H₂⁺ at a bond length of 10 in a spheroidal cavity, lowest πu state: a lower bound from the local energy, built term by term

An electron moves around two fixed nuclei on the z axis: A, of charge 1, at z = −5, and B, of charge 1, at z = 5. Its distances are a from A and b from B. A hard wall confines it to a + b ≤ 30. E is the lowest level with angular momentum 1 about the z axis. In atomic units, without the constant Coulomb energy between A and B,
  H = −∇²/2 + V, with V = −1/a − 1/b.
A large variational calculation gives E ≈ −0.232436 (computed). The task is to prove a lower bound without a basis set.

Use the prolate spheroidal coordinates λ = (a + b)/10 and μ = (a − b)/10, and let p = λ² − μ², so that 1 ≤ λ ≤ 3, −1 ≤ μ ≤ 1 and V = −2λ/(5p). The lowest state is unique and has no nodes beyond those that its symmetry forces, so it is χ times a function of λ and μ that is even in μ, where χ = x + iy. As ∇²χ = 0, ∇²(χf) = χΔf, where Δf = ∇²f + 2∇χ·∇f/χ. Then
  |∇λ|² = (λ² − 1)/(25p), |∇μ|² = (1 − μ²)/(25p), ∇λ·∇μ = 0, Δλ = 4λ/(25p), Δμ = −4μ/(25p).

The local energy of φ = χ exp(−S) is
  W = Hφ/φ = V + ΔS/2 − |∇S|²/2.
For any state ψ of this form, integration by parts gives ⟨ψ|H − W|ψ⟩ = ∫|∇ψ − ψ∇φ/φ|²/2 ≥ 0, so E ≥ inf W (Barta's inequality). Here S must be finite inside the region. It may have cusps, but no kink across a surface, which would add a delta function to W. W is concave in the coefficients of S, so optimizing them is a convex problem with one constraint for each configuration, and only a few constraints are active. Adding a multiple of f to S changes W at the rate Δf/2 − ∇S·∇f. It can raise the best bound by at most its coefficient times the sum of these rates, weighted by the active constraints' Lagrange multipliers. Limits are for ε → 0⁺. Where W diverges, the constraint is that its leading coefficient is not negative, and the rates are those of that coefficient. The rates use the printed coefficients. Multipliers and optimized values are only computed. The multipliers add up to 1, apart from those where W diverges, and negligible ones are left out. “Proved” means that W ≥ the bound, with its denominators cleared, was verified rigorously for all configurations by Bernstein subdivision. Proved bounds are rounded down, and the gaps and their percentages come from the bounds and E as printed.

Start with S = αλ + β ln(3 − λ), for which
  W = 2(α − 5)λ/(25p) − 2βλ/(25p(3 − λ)) − β(λ² − 1)/(50p(3 − λ)²) − (α − β/(3 − λ))²(λ² − 1)/(50p).
With β = 0 and α = 5, E ≥ −0.5 is proved, which leaves a gap of 0.27 to the computed E.
At the optimum, the active constraints are:
  (1) λ = 1.5, μ = 1 (on the axis, 2.5 from B): multiplier 1
  (2) λ = 1 + ε, μ = 1 (at B): εW → α/25 − β/50 − 1/5, multiplier 2.6
  (3) λ = 3 − ε, μ = 0 (at the wall, in the midplane): ε²W → −4β²/225 − 4β/225, multiplier 0.48

Each new term comes from a scan of simple ones, with constants sized from the variational wave function. Every candidate in turn is added, with all the coefficients roughly optimized, and one is picked by how much of the gap it closes, with a penalty for a long Δf. The other candidates shown are sampled afterwards, favouring those that gain, but leaving out any that beat it or nearly tie. Pairs of the candidates shown are tried too, though some may be skipped. A pair is kept only if it looks clearly better than those tried that include the term picked and have no tiny coefficient. The search also tries dropping a term that it added earlier, or changing any constant in it. These tries are reported only when they are adopted.

Round 1. About 30 candidates are tried for a term γf, including these:
  f = λμ², Δf = 2(λ − 3λμ²)/(25p).
  f = 1/λ, Δf = −2(1/λ³ + 1/λ)/(25p).
  f = μ²/λ, Δf = 2(1/λ − μ²/λ³ − 6μ²/λ)/(25p).
  f = ln(4 + μ) + ln(4 − μ), Δf = (−4μ/(4 + μ) − (1 − μ²)/(4 + μ)² + 4μ/(4 − μ) − (1 − μ²)/(4 − μ)²)/(25p).
  f = μ²/(1 + μ²), Δf = (2(1 − 5μ²)/(1 + μ²) + 2(9μ⁴ − 5μ²)/(1 + μ²)² + 8(μ⁴ − μ⁶)/(1 + μ²)³)/(25p).
  f = ln(3 − μ²), Δf = (2(5μ² − 1)/(3 − μ²) + 4(μ⁴ − μ²)/(3 − μ²)²)/(25p).
  f = ln(2 + λ² − μ²), Δf = (4(λ² − μ² − λ⁴ + μ⁴)/(2 + λ² − μ²)² − 2(2 − 5λ² − 5μ²)/(2 + λ² − μ²))/(25p).
With all the coefficients optimized again:
  f | rates at (1), (2), (3) | weighted sum | best γ | bound
  λμ² | −0.30, −0.04, 0 | −0.40 | −1.5 | −0.287
  1/λ | 0.058, −0.04, 0 | −0.046 | no gain (meaning under about 1% of what is left to gain)
  μ²/λ | −0.027, −0.12, 0 | −0.34 | −1.7 | −0.262
  ln(4 + μ) + ln(4 − μ) | 0.0085, 0.0053, 0 | 0.022 | 19 | −0.242
  μ²/(1 + μ²) | −0.032, −0.02, 0 | −0.084 | −3.4 | −0.274
  ln(3 − μ²) | 0.064, 0.04, 0 | 0.17 | 3.3 | −0.248
  ln(2 + λ² − μ²) | −0.061, 0.08, 0 | 0.15 | 3.8 | −0.275
Keep ln(4 + μ) + ln(4 − μ), so that S = αλ + β ln(3 − λ) + γ(ln(4 + μ) + ln(4 − μ)).
With γ = 20, β = −0.2 and α = 2.95, E ≥ −0.2423 is proved, which leaves a gap of 0.0099.
At the optimum, the active constraints are:
  (1) λ = 1.347, μ = 0.68 (3.3 from B): multiplier 0.94
  (2) λ = 2.6, μ = 0.7 (9.5 from B): multiplier 0.06

Round 2. About 30 candidates are tried for a term δf, including these:
  f = ln(λ² + μ²), Δf = 2(2 + 3λ² + 3μ²)/(25(λ² + μ²)²).
  f = λμ².
  f = μ²/(1 + μ²).
  f = μ⁴/λ², Δf = 6(2μ²/λ² − μ⁴/λ⁴ − 5μ⁴/λ²)/(25p).
  f = ln(λ), Δf = (1/λ² + 3)/(25p).
  f = ln(2 + μ) + ln(2 − μ), Δf = (−4μ/(2 + μ) − (1 − μ²)/(2 + μ)² + 4μ/(2 − μ) − (1 − μ²)/(2 − μ)²)/(25p).
With all the coefficients optimized again:
  f | rates at (1), (2) | weighted sum | best δ | bound
  ln(λ² + μ²) | −0.0028, −0.072 | −0.0070 | −0.32 | −0.2401
  λμ² | 0.0014, −0.049 | −0.0016 | no gain
  μ²/(1 + μ²) | −0.0099, −0.0024 | −0.0095 | −0.76 | −0.2352
  μ⁴/λ² | 0.019, 0.0039 | 0.018 | 0.14 | −0.2397
  ln(λ) | −0.0024, −0.039 | −0.0046 | −0.29 | −0.2409
  ln(2 + μ) + ln(2 − μ) | −0.00091, 0.000034 | −0.00085 | −6.9 | −0.2369
Keep μ²/(1 + μ²), so that S = αλ + β ln(3 − λ) + γ(ln(4 + μ) + ln(4 − μ)) + δμ²/(1 + μ²).
With δ = −0.76, γ = 14.3, β = −0.26 and α = 2.83, E ≥ −0.2353 is proved, which leaves a gap of 0.0029.
At the optimum, the active constraints are:
  (1) λ = 1.352, μ = 0.74 (3.1 from B): multiplier 0.55
  (2) λ = 1.36, μ = 0 (in the midplane): multiplier 0.39
  (3) λ = 2.6, μ = 0.7 (9.5 from B): multiplier 0.06
Constraint (2) lies on μ = 0, where
  W = (16δ − γ)/(400λ²) + 2(α − 5)/(25λ) − 2β/(25λ(3 − λ)) − β(λ² − 1)/(50λ²(3 − λ)²) − (α − β/(3 − λ))²(λ² − 1)/(50λ²).

Round 3. About 25 candidates are tried for a term ηf, including these:
  f = λμ².
  f = μ²/λ.
  f = ln(1.5 − μ²), Δf = (2(5μ² − 1)/(1.5 − μ²) + 4(μ⁴ − μ²)/(1.5 − μ²)²)/(25p).
  f = ln(λ² + μ²).
  f = ln(0.5 + λ), Δf = (4λ/(0.5 + λ) − (λ² − 1)/(0.5 + λ)²)/(25p).
With all the coefficients optimized again:
  f | rates at (1), (2), (3) | weighted sum | best η | bound
  λμ² | −0.0175, 0.0294, −0.0495 | −0.0011 | no gain
  μ²/λ | −0.0081, 0.016, 0.0074 | 0.0022 | 0.068 | −0.23517
  ln(1.5 − μ²) | −0.00045, −0.014, −0.0019 | −0.0058 | −0.11 | −0.23464
  ln(λ² + μ²) | −0.0071, 0.0075, −0.073 | −0.0054 | −0.065 | −0.23504
  ln(0.5 + λ) | 0.00012, −0.00055, −0.032 | −0.0021 | −0.67 | −0.23401
Keep ln(0.5 + λ), so that S = αλ + β ln(3 − λ) + γ(ln(4 + μ) + ln(4 − μ)) + δμ²/(1 + μ²) + η ln(0.5 + λ).
With η = −0.67, δ = −0.74, γ = 14.4, β = −0.027 and α = 3.329, E ≥ −0.23407 is proved, which leaves a gap of 0.0016.
At the optimum, the active constraints are:
  (1) λ = 1.446, μ = 0.74 (3.5 from B): multiplier 0.62
  (2) λ = 1.43, μ = 0 (in the midplane): multiplier 0.17
  (3) λ = 1, μ = 0 (between A and B, in the midplane): W = 2α/25 − β/25 − γ/400 + δ/25 + 4η/75 − 2/5, multiplier 0.13
  (4) λ = 2.5, μ = 0.7 (9.0 from B): multiplier 0.07
  (5) λ = 1, μ = 0.74 (between A and B, 1.3 from B): multiplier 0.01

Round 4. Try other constants in the term μ²/(1 + μ²), written as μ²/(k + μ²):
  k = 0.2: −0.23824
  k = 0.5: −0.23572
  k = 3: −0.23320
  k = 5: −0.23379
Keep k = 3, so that S = αλ + β ln(3 − λ) + γ(ln(4 + μ) + ln(4 − μ)) + δμ²/(3 + μ²) + η ln(0.5 + λ).
With η = −0.68, δ = −3.5, γ = 6.01, β = −0.02 and α = 3.33, E ≥ −0.23323 is proved, which leaves a gap of 0.00079.
At the optimum, the active constraints are:
  (1) λ = 1.446, μ = 0.52 (4.6 from B): multiplier 0.72
  (2) λ = 1, μ = 0.52 (between A and B, 2.4 from B): multiplier 0.11
  (3) λ = 1.43, μ = 1 (on the axis, 2.2 from B): multiplier 0.1
  (4) λ = 2.5, μ = 0.5 (10 from B): multiplier 0.07
Constraint (3) lies on μ = 1, where
  W = 2ηλ/(25(0.5 + λ)(λ² − 1)) − η/(50(0.5 + λ)²) − 2βλ/(25(3 − λ)(λ² − 1)) − β/(50(3 − λ)²) + (16γ − 45δ)/(1500(λ² − 1)) + 2(α − 5)λ/(25(λ² − 1)) − (α + η/(0.5 + λ) − β/(3 − λ))²/50.

Round 5. About 17 candidates are tried for a term ζf, including these:
  f = 1/(1.3 + μ) + 1/(1.3 − μ), Δf = (4μ/(1.3 + μ)² + 2(1 − μ²)/(1.3 + μ)³ − 4μ/(1.3 − μ)² + 2(1 − μ²)/(1.3 − μ)³)/(25p).
  f = μ⁴/λ².
  f = μ²/(1 + μ²).
  f = ln(2 + λ² − μ²).
One more from the sample is left out, because its weighted sum of rates is unreliable.
With all the coefficients optimized again:
  f | rates at (1), (2), (3), (4) | weighted sum | best ζ | bound
  1/(1.3 + μ) + 1/(1.3 − μ) | 0.036, 0.091, −0.84, 0.011 | −0.047 | −0.015 | −0.23298
  μ⁴/λ² | 0.0140, 0.0487, −0.114, 0.00200 | 0.0042 | no gain
  μ²/(1 + μ²) | 0.0014, 0.0035, −0.038, 0.00078 | −0.0024 | −0.19 | −0.23275
  ln(2 + λ² − μ²) | −0.0116, 0.0629, 0.0363, −0.0511 | −0.0014 | no gain
Keep μ²/(1 + μ²), so that S = αλ + β ln(3 − λ) + γ(ln(4 + μ) + ln(4 − μ)) + δμ²/(3 + μ²) + η ln(0.5 + λ) + ζμ²/(1 + μ²).
With ζ = −0.19, η = −0.68, δ = −2.79, γ = 7.38, β = −0.025 and α = 3.3221, E ≥ −0.23276 is proved, which leaves a gap of 0.00032.
At the optimum, the active constraints are:
  (1) λ = 1.446, μ = 0.33 (5.6 from B): multiplier 0.65
  (2) λ = 1.438, μ = 0.81 (3.1 from B): multiplier 0.21
  (3) λ = 2.5, μ = 0.8 (8.5 from B): multiplier 0.07
  (4) λ = 1, μ = 0.81 (between A and B, 0.95 from B): multiplier 0.05
  (5) λ = 1, μ = 0.3 (between A and B, 3.5 from B): multiplier 0.02

Round 6. About 14 candidates are tried for a term κf, including these:
  f = 1/(1.3 + μ) + 1/(1.3 − μ).
  f = ln(1.2 − μ²), Δf = (2(5μ² − 1)/(1.2 − μ²) + 4(μ⁴ − μ²)/(1.2 − μ²)²)/(25p).
  f = μ⁴/λ².
  f = ln(0.5 + λ² − μ²), Δf = (4(λ² − μ² − λ⁴ + μ⁴)/(0.5 + λ² − μ²)² − 2(2 − 5λ² − 5μ²)/(0.5 + λ² − μ²))/(25p).
  f = μ⁶, Δf = 6(5μ⁴ − 9μ⁶)/(25p).
  f = ln(5 + λ² − μ²), Δf = (4(λ² − μ² − λ⁴ + μ⁴)/(5 + λ² − μ²)² − 2(2 − 5λ² − 5μ²)/(5 + λ² − μ²))/(25p).
  f = λ⁴, Δf = 4(7λ⁴ − 3λ²)/(25p).
With all the coefficients optimized again:
  f | rates at (1), (2), (3), (4), (5) | weighted sum | best κ | bound
  1/(1.3 + μ) + 1/(1.3 − μ) | 0.027, −0.024, −0.0039, −0.098, 0.056 | 0.0085 | 0.0012 | −0.23274
  ln(1.2 − μ²) | −0.022, 0.020, 0.0037, 0.083, −0.047 | −0.0066 | −0.0010 | −0.23274
  μ⁴/λ² | 0.0062, 0.0022, 0.0049, −0.28, 0.021 | −0.0087 | no gain
  ln(0.5 + λ² − μ²) | −0.024, −0.017, −0.072, 0.65, 0.089 | 0.010 | no gain
  μ⁶ | 0.0033, 0.0057, 0.0029, 0.024, 0.0050 | 0.0048 | 0.0027 | −0.23274
  ln(5 + λ² − μ²) | −0.00488, 0.00276, −0.0386, 0.112, 0.0218 | 0.00074 | no gain
  λ⁴ | 0.186, 0.270, −3.73, 0.931, 0.352 | −0.030 | −0.0063 | −0.23267
Keep λ⁴, so that S = αλ + β ln(3 − λ) + γ(ln(4 + μ) + ln(4 − μ)) + δμ²/(3 + μ²) + η ln(0.5 + λ) + ζμ²/(1 + μ²) + κλ⁴.
With κ = −0.006, ζ = −0.19, η = −0.62, δ = −2.79, γ = 7.37, β = −0.449 and α = 3.0948, E ≥ −0.23268 is proved, which leaves a gap of 0.00024.
The search went further, but those steps are left out, as each gained little or was not proved.

In all, S = 3.0948λ − 0.449 ln(3 − λ) + 7.37(ln(4 + μ) + ln(4 − μ)) − 2.79μ²/(3 + μ²) − 0.62 ln(0.5 + λ) − 0.19μ²/(1 + μ²) − 0.006λ⁴
gives E ≥ −0.23268. The gap is 0.091% of the first one. Optimized, all the terms give −0.23267, and leaving out one that was added earlier would give:
  without ln(4 + μ) + ln(4 − μ): −0.2352
  without μ²/(3 + μ²): −0.23394
  without ln(0.5 + λ): −0.23392
  without μ²/(1 + μ²): −0.23312